H beside a point charge of −0.25 at a separation of 6, lowest π state: bounding the mean inverse distance from A from both sides by a moment bootstrap

An electron moves around two fixed point charges on the z axis: A, of charge 1, at z = −3, and B, of charge −0.25, at z = 3. Its distances are a from A and b from B. E is the lowest level with angular momentum 1 about the z axis. In atomic units, without the constant Coulomb energy between A and B,
  H = −∇²/2 + V, with V = 1/(4b) − 1/a.
Take it as known from a trial state that E ≤ −0.091023. The trial state's other means are not bounds, however. The task is to bound the mean inverse distance from A in the exact state, without a basis set.

The configurations are |a − b| ≤ 6 ≤ a + b. Let c = (a² + b² − 36)/(2ab), the cosine of the angle between the directions to A and B. The lowest state is unique and has no nodes beyond those that its symmetry forces, so it is χ times a function of a and b, where χ = x + iy. As ∇²χ = 0, ∇²(χf) = χΔf, where Δf = ∇²f + 2∇χ·∇f/χ. Then
  |∇a|² = 1, |∇b|² = 1, ∇a·∇b = c, Δa = 4/a, Δb = 4/b.
The quantity to bound is the mean of O = 1/a. In the trial state, which comes from a large variational calculation, this mean is about 0.2363 (computed).

Let ψ be the lowest state, ⟨X⟩ the mean of X with weight |ψ|², and g = ∇ ln(ψ/χ). For any function f, ⟨f(H − E)⟩ = 0, which after integrating by parts reads
  ⟨f|g|²/2 + f(V − E) − Δf/4⟩ = 0.
For any vector field Y, integrating by parts gives
  ⟨Y·g + div Y/2⟩ = 0,
where div includes the weight |χ|², so that div(h∇v) = ∇h·∇v + hΔv. Here Y and ∇f must stay bounded near the charges, have no jumps, and grow at most like a power, so that no boundary term is left. The bootstrap keeps a few of these identities, forgets that they come from a wave function, and allows any probability distribution of the configuration and of g that satisfies them. The bound is the most extreme mean of any allowed distribution. An identity that this distribution already satisfies can't improve it alone. One that it violates may not either, if other distributions tie with it. To prove a bound, add the identities with multipliers, so that f and Y become sums. Completing the square in g gives
  ⟨f(V − E) − Δf/4 + div Y/2 − |Y|²/(2f)⟩ ≤ 0, provided that f ≥ 0.
As f ≥ 0, this stays true with E raised to −0.091023. Call the function in these brackets U. Then if O + U ≥ C everywhere, ⟨O⟩ ≥ C, and if O − U ≤ C everywhere, ⟨O⟩ ≤ C. “Proved” means that this was verified rigorously for all configurations by Bernstein subdivision. Proved bounds are rounded outwards. Limits are for ε → 0⁺, and a vanishing probability can still add to a mean that is large there. The distributions are rounded, so they meet even the kept identities only to within about 3% of their terms.

Each round scans a list of 28 simple identities for single additions, taking each f with its matching Y. It also looks for groups, by adding all the identities up to some degree and, if they gain, dropping the least useful in turn. It sets aside additions that gain too little, are numerically doubtful, or would bring more than 6 new identities or 14 in all. Of the rest it keeps the one with the largest estimate of ln(old gap/new gap)/(n + 1), even if another has a better bound. Here n is the number of identities added, and the gap is to the trial state's mean of O. Any other additions shown are picked afterwards, and only if their bounds are worse and don't nearly tie. The tests on the distributions also come afterwards, and play no part in the choice.

First the lower bound. Start with (1), (2) and (3):
  (1) f = 1: ⟨|g|²⟩/2 + ⟨1/b⟩/4 − ⟨1/a⟩ − E = 0.
  (2) Y = ∇a: ⟨∇a·g⟩ + 2⟨1/a⟩ = 0.
  (3) Y = ∇b: ⟨∇b·g⟩ + 2⟨1/b⟩ = 0.
With f = 3.32 and Y = 1.2∇a − 0.2∇b, ⟨O⟩ ≥ 0.151 is proved.
The allowed distribution with the smallest ⟨O⟩ is about this one (computed), which no wave function has:
  probability 0.75 at a = 1/ε, b = 1/ε + 6 (far away, on the axis, on the side of A), with g = −0.361∇a + 0.06∇b
  probability 0.25 at a = 1.6, b = 4.4 (between A and B, on the side of A), with g = −0.361∇a + 0.06∇b

Round 1. Some of the candidate identities, tested on this distribution with E = −0.091023:
  (4) f = b: ⟨b|g|²⟩/2 − ⟨1/b⟩ + 1/4 − ⟨b/a⟩ − E⟨b⟩ = 0.
    Here the left side tends to +∞.
  (5) Y = b∇a: ⟨b∇a·g⟩ + 2⟨b/a⟩ + ⟨c⟩/2 = 0.
    Here the left side tends to −∞.
  (6) Y = b∇b: ⟨b∇b·g⟩ + 5/2 = 0.
    Here the left side tends to −∞.
  (7) f = a: ⟨a|g|²⟩/2 − ⟨1/a⟩ − 1 + ⟨a/b⟩/4 − E⟨a⟩ = 0.
    Here the left side tends to +∞.
  (8) Y = a∇b: ⟨a∇b·g⟩ + 2⟨a/b⟩ + ⟨c⟩/2 = 0.
    Here the left side tends to −∞.
  (9) Y = a∇a: ⟨a∇a·g⟩ + 5/2 = 0.
    Here the left side tends to −∞.
Adding identities to those kept so far would give (computed):
  (4), (5) and (6): ⟨O⟩ ≥ 0.215
  (7), (8) and (9): ⟨O⟩ ≥ 0.227
Keep (7), (8) and (9). Leaving one of them out would give, for example (computed):
  (7) and (8) alone: ⟨O⟩ ≥ 0.200
  (7) and (9) alone: ⟨O⟩ ≥ 0.205
With f = 3.156 + 0.844a and Y = (1.5 + 0.42a)∇a + (−0.06 − 0.06a)∇b, ⟨O⟩ ≥ 0.227 is proved.
The allowed distribution with the smallest ⟨O⟩ is about this one (computed), which no wave function has:
  probability 0.5 at a = 4.47, b = 7.43 (on the side of A), with g = −0.487∇a + 0.047∇b
  probability 0.5 at a = 5.21, b = 8.14 (on the side of A), with g = −0.488∇a + 0.049∇b
  probability 0.71ε at a = 1/ε, b = 1/ε + 6 (far away, on the axis, on the side of A), with g = −0.498∇a + 0.071∇b
  probability 0.019ε at a = ε, b = 6 + ε (at A), with g = −0.475∇a + 0.019∇b

Round 2. Some of the candidate identities, tested on this distribution with E = −0.091023:
  (10) f = ab: ⟨ab|g|²⟩/2 − ⟨a/b⟩ − ⟨b/a⟩ + ⟨a⟩/4 − ⟨b⟩ − ⟨c⟩/2 − E⟨ab⟩ = 0.
    Here the left side tends to +∞.
  (11) Y = ab∇a: ⟨ab∇a·g⟩ + 5⟨b⟩/2 + ⟨ac⟩/2 = 0.
    Here the left side tends to −∞.
  (12) f = b²: ⟨b²|g|²⟩/2 − 5/2 − ⟨b²/a⟩ + ⟨b⟩/4 − E⟨b²⟩ = 0.
    Here the left side tends to +∞.
  (13) Y = b²∇a: ⟨b²∇a·g⟩ + 2⟨b²/a⟩ + ⟨bc⟩ = 0.
    Here the left side tends to −∞.
  (14) Y = b²∇b: ⟨b²∇b·g⟩ + 3⟨b⟩ = 0.
    Here the left side tends to −∞.
  (15) Y = ab∇b: ⟨ab∇b·g⟩ + 5⟨a⟩/2 + ⟨bc⟩/2 = 0.
    Here the left side tends to −∞.
  (16) f = a²: ⟨a²|g|²⟩/2 − 5/2 + ⟨a²/b⟩/4 − ⟨a⟩ − E⟨a²⟩ = 0.
    Here the left side tends to +∞.
  (17) Y = a²∇a: ⟨a²∇a·g⟩ + 3⟨a⟩ = 0.
    Here the left side tends to −∞.
  (18) Y = a²∇b: ⟨a²∇b·g⟩ + 2⟨a²/b⟩ + ⟨ac⟩ = 0.
    Here the left side tends to −∞.
  (5) as above.
    Here the left side is −3.86 + 3.45 + 0.32 ≈ −0.09.
Adding identities to those kept so far would give (computed):
  (12), (13) and (14): ⟨O⟩ ≥ 0.2311
  (16), (17) and (18): ⟨O⟩ ≥ 0.2309
  (10), (11) and (15): ⟨O⟩ ≥ 0.2322
  (5): ⟨O⟩ ≥ 0.2279
Keep (10), (11) and (15). Leaving one of them out would give, for example (computed):
  (10) and (11) alone: ⟨O⟩ ≥ 0.2319
  (10) and (15) alone: ⟨O⟩ ≥ 0.2317
With f = 0.205 + 0.788a + 0.02ab and Y = (0.06 + 0.42a + 0.007ab)∇a + (−0.02 − 0.046a + 0.001ab)∇b, ⟨O⟩ ≥ 0.232 is proved.
The allowed distribution with the smallest ⟨O⟩ is about this one (computed), which no wave function has:
  probability 0.628 at a = 4.9, b = 7.75 (on the side of A), with g = −0.494∇a + 0.043∇b
  probability 0.24 at a = 8.6, b = 12.4 (on the side of A), with g = −0.485∇a + 0.034∇b
  probability 0.072 at a = 1.3, b = 7.3 (on the axis, on the side of A), with g = −0.474∇a + 0.05∇b
  probability 0.06 at a = 3, b = 3 (between A and B, in the midplane), with g = −0.503∇a + 0.054∇b

Round 3. Some of the candidate identities, tested on this distribution with E = −0.091023:
  (16) as above.
    Here the left side is 3.58 − 2.50 + 0.89 − 5.41 + 3.05 ≈ −0.39.
  (17) as above.
    Here the left side is −15.5 + 16.2 ≈ 0.7.
  (18) as above.
    Here the left side is −11.0 + 7.1 + 3.7 ≈ −0.2.
  (14) as above.
    Here the left side is −26.3 + 25.6 ≈ −0.7.
  (4) as above.
    Here the left side is 0.92 − 0.13 + 0.25 − 1.80 + 0.78 ≈ 0.02.
  (5) as above.
    Here the left side is −3.95 + 3.61 + 0.31 ≈ −0.03.
  (6) as above.
    Here the left side is −2.63 + 2.50 ≈ −0.13.
Adding identities to those kept so far would give (computed):
  (16), (17) and (18): ⟨O⟩ ≥ 0.2344
  (14): ⟨O⟩ ≥ 0.2323
  (4), (5) and (6): ⟨O⟩ ≥ 0.2334
Keep (16), (17) and (18). Leaving one of them out would give, for example (computed):
  (16) and (17) alone: ⟨O⟩ ≥ 0.2336
With f = 3.2467 + 0.902a + 0.0001a² + 0.0117ab and Y = (1.61 + 0.476a + 0.004a² + 0.0009ab)∇a + (−0.092 − 0.076a − 0.004a² + 0.0041ab)∇b, ⟨O⟩ ≥ 0.23435 is proved.

Round 4. Adding identities to those kept so far would give (computed):
  (6): ⟨O⟩ ≥ 0.23489
  (4), (5) and (6): ⟨O⟩ ≥ 0.23502
  (5): ⟨O⟩ ≥ 0.23490
  (14): ⟨O⟩ ≥ 0.23538
Keep (14). With f = 3.503 + 0.9175a − 0.0187a² + 0.0233ab and Y = (1.787 + 0.4855a − 0.005a² + 0.004ab)∇a + (−0.102 − 0.087a − 0.004a² + 0.0081ab − 0.0012b²)∇b, ⟨O⟩ ≥ 0.23534 is proved.

Now the upper bound. Start with (1), (2) and (3).
With f = 2.99 and Y = 2∇a − 0.09∇b, ⟨O⟩ ≤ 0.338 is proved.
The allowed distribution with the largest ⟨O⟩ is about this one (computed), which no wave function has:
  probability 0.63 at a = 1/ε, b = 1/ε + 6 (far away, on the axis, on the side of A), with g = −0.669∇a + 0.03∇b
  probability 0.37 at a = 1.09, b = 4.91 (between A and B, on the side of A), with g = −0.669∇a + 0.03∇b

Round 1. Some of the candidate identities, tested on this distribution with E = −0.091023:
  (16) as above.
    Here the left side tends to +∞.
  (17) as above.
    Here the left side tends to −∞.
  (18) as above.
    Here the left side tends to −∞.
  (4) as above.
    Here the left side tends to +∞.
Adding identities to those kept so far would give (computed):
  (16), (17) and (18): ⟨O⟩ ≤ 0.278
  (4): ⟨O⟩ ≤ 0.269
Keep (4). With f = 7.9 + 0.1b and Y = 4.8∇a − 0.25∇b, ⟨O⟩ ≤ 0.27 is proved.
The allowed distribution with the largest ⟨O⟩ is about this one (computed), which no wave function has:
  probability 0.89 at a = 4.47, b = 8.35 (on the side of A), with g = −0.55∇a + 0.029∇b
  probability 0.11 at a = 1.55, b = 4.45 (between A and B, on the side of A), with g = −0.575∇a + 0.03∇b

Round 2. Some of the candidate identities, tested on this distribution with E = −0.091023:
  (5) as above.
    Here the left side is −4.23 + 3.96 + 0.27 ≈ 0.00.
  (7) as above.
    Here the left side is 0.59 − 0.27 − 1.00 + 0.13 + 0.38 ≈ −0.17.
  (9) as above.
    Here the left side is −2.21 + 2.50 ≈ 0.29.
  (8) as above.
    Here the left side is −1.36 + 1.03 + 0.27 ≈ −0.06.
  (6) as above.
    Here the left side is −2.43 + 2.50 ≈ 0.07.
Adding identities to those kept so far would give (computed):
  (9): ⟨O⟩ ≤ 0.265
  (7), (8) and (9): ⟨O⟩ ≤ 0.263
  (6): no gain (meaning under about 1% of what is left to gain)
  (5), (7) and (9): ⟨O⟩ ≤ 0.259
Keep (5), (7) and (9). Leaving one of them out would give, for example (computed):
  (5) and (7) alone: ⟨O⟩ ≤ 0.264
  (5) and (9) alone: ⟨O⟩ ≤ 0.264
With f = 8.66 − 0.44a + 0.5b and Y = (5.05 − 0.2a + 0.18b)∇a − 0.16∇b, ⟨O⟩ ≤ 0.26 is proved.
The allowed distribution with the largest ⟨O⟩ is about this one (computed), which no wave function has:
  probability 0.45 at a = 3.98, b = 9.98 (on the axis, on the side of A), with g = −0.508∇a + 0.013∇b
  probability 0.4 at a = 7.1, b = 7.6 (on the side of A), with g = −0.535∇a + 0.017∇b
  probability 0.15 at a = 1.7, b = 4.3 (between A and B, on the side of A), with g = −0.545∇a + 0.016∇b
  probability 0.046ε at a = 1/ε + 6, b = 1/ε (far away, on the axis, on the side of B), with g = 0.333∇a

Round 3. Some of the candidate identities, tested on this distribution with E = −0.091023:
  (6) as above.
    Here the left side is −2.88 + 2.50 ≈ −0.38.
  (16) as above.
    Here the left side tends to +∞.
  (17) as above.
    Here the left side tends to +∞.
  (18) as above.
    Here the left side tends to +∞.
  (12) as above.
    Here the left side tends to +∞.
  (13) as above.
    Here the left side tends to +∞.
  (14) as above.
    Here the left side tends to +∞.
  (8) as above.
    Here the left side is −1.70 + 1.22 + 0.28 ≈ −0.20.
Adding identities to those kept so far would give (computed):
  (6), (16) and (17): ⟨O⟩ ≤ 0.2522
  (16), (17) and (18): ⟨O⟩ ≤ 0.2540
  (6): ⟨O⟩ ≤ 0.2583
  (12), (13) and (14): ⟨O⟩ ≤ 0.2559
  (8): ⟨O⟩ ≤ 0.2570
Keep (6), (16) and (17). Leaving one of them out would give, for example (computed):
  (6) and (16) alone: ⟨O⟩ ≤ 0.2572
  (16) and (17) alone: ⟨O⟩ ≤ 0.2540
With f = 9.42 − 0.96a + 0.05b + 0.0235a² and Y = (4.9 − 0.44a − 0.001b + 0.01a²)∇a + (0.01b − 0.29)∇b, ⟨O⟩ ≤ 0.2529 is proved.
The allowed distribution with the largest ⟨O⟩ is about this one (computed), which no wave function has:
  probability 0.593 at a = 5.8, b = 7.1 (on the side of A), with g = −0.536∇a + 0.044∇b
  probability 0.32 at a = 4.54, b = 10.54 (on the axis, on the side of A), with g = −0.51∇a + 0.03∇b
  probability 0.087 at a = 1.1, b = 4.9 (between A and B, on the side of A), with g = −0.512∇a + 0.028∇b
  probability 3.9ε² at a = 1/ε, b = 1/ε + 6 (far away, on the axis, on the side of A), with g = −0.426∇a

Round 4. Some of the candidate identities, tested on this distribution with E = −0.091023:
  (19) f = a³: ⟨a³|g|²⟩/2 − 9⟨a⟩/2 + ⟨a³/b⟩/4 − ⟨a²⟩ − E⟨a³⟩ = 0.
    Here the left side tends to +∞.
  (20) Y = a³∇a: ⟨a³∇a·g⟩ + 7⟨a²⟩/2 = 0.
    Here the left side tends to −∞.
  (21) Y = a³∇b: ⟨a³∇b·g⟩ + 2⟨a³/b⟩ + 3⟨a²c⟩/2 = 0.
    Here the left side tends to −∞.
  (8) as above.
    Here the left side is −1.57 + 1.28 + 0.29 ≈ 0.00.
  (18) as above.
    Here the left side is −10.1 + 6.9 + 3.4 ≈ 0.2.
  (15) as above.
    Here the left side is −15.3 + 12.5 + 2.7 ≈ −0.1.
  (13) as above.
    Here the left side is −35.1 + 29.8 + 5.4 ≈ 0.1.
Adding identities to those kept so far would give (computed):
  (19), (20) and (21): ⟨O⟩ ≤ 0.2443
  (8): no gain
  (18): ⟨O⟩ ≤ 0.2519
  (15): no gain
  (13): no gain
Keep (19), (20) and (21). Leaving one of them out would give, for example (computed):
  (19) and (20) alone: ⟨O⟩ ≤ 0.2468
  (19) and (21) alone: ⟨O⟩ ≤ 0.2447
With f = 11.557 − 1.472a + 0.052b + 0.033a² + 0.001a³ and Y = (5.82 − 0.76a − 0.001b + 0.034a² − 0.0008a³)∇a + (−0.324 + 0.009b + 0.0004a³)∇b, ⟨O⟩ ≤ 0.2445 is proved.

Together, 0.23534 ≤ ⟨O⟩ ≤ 0.2445.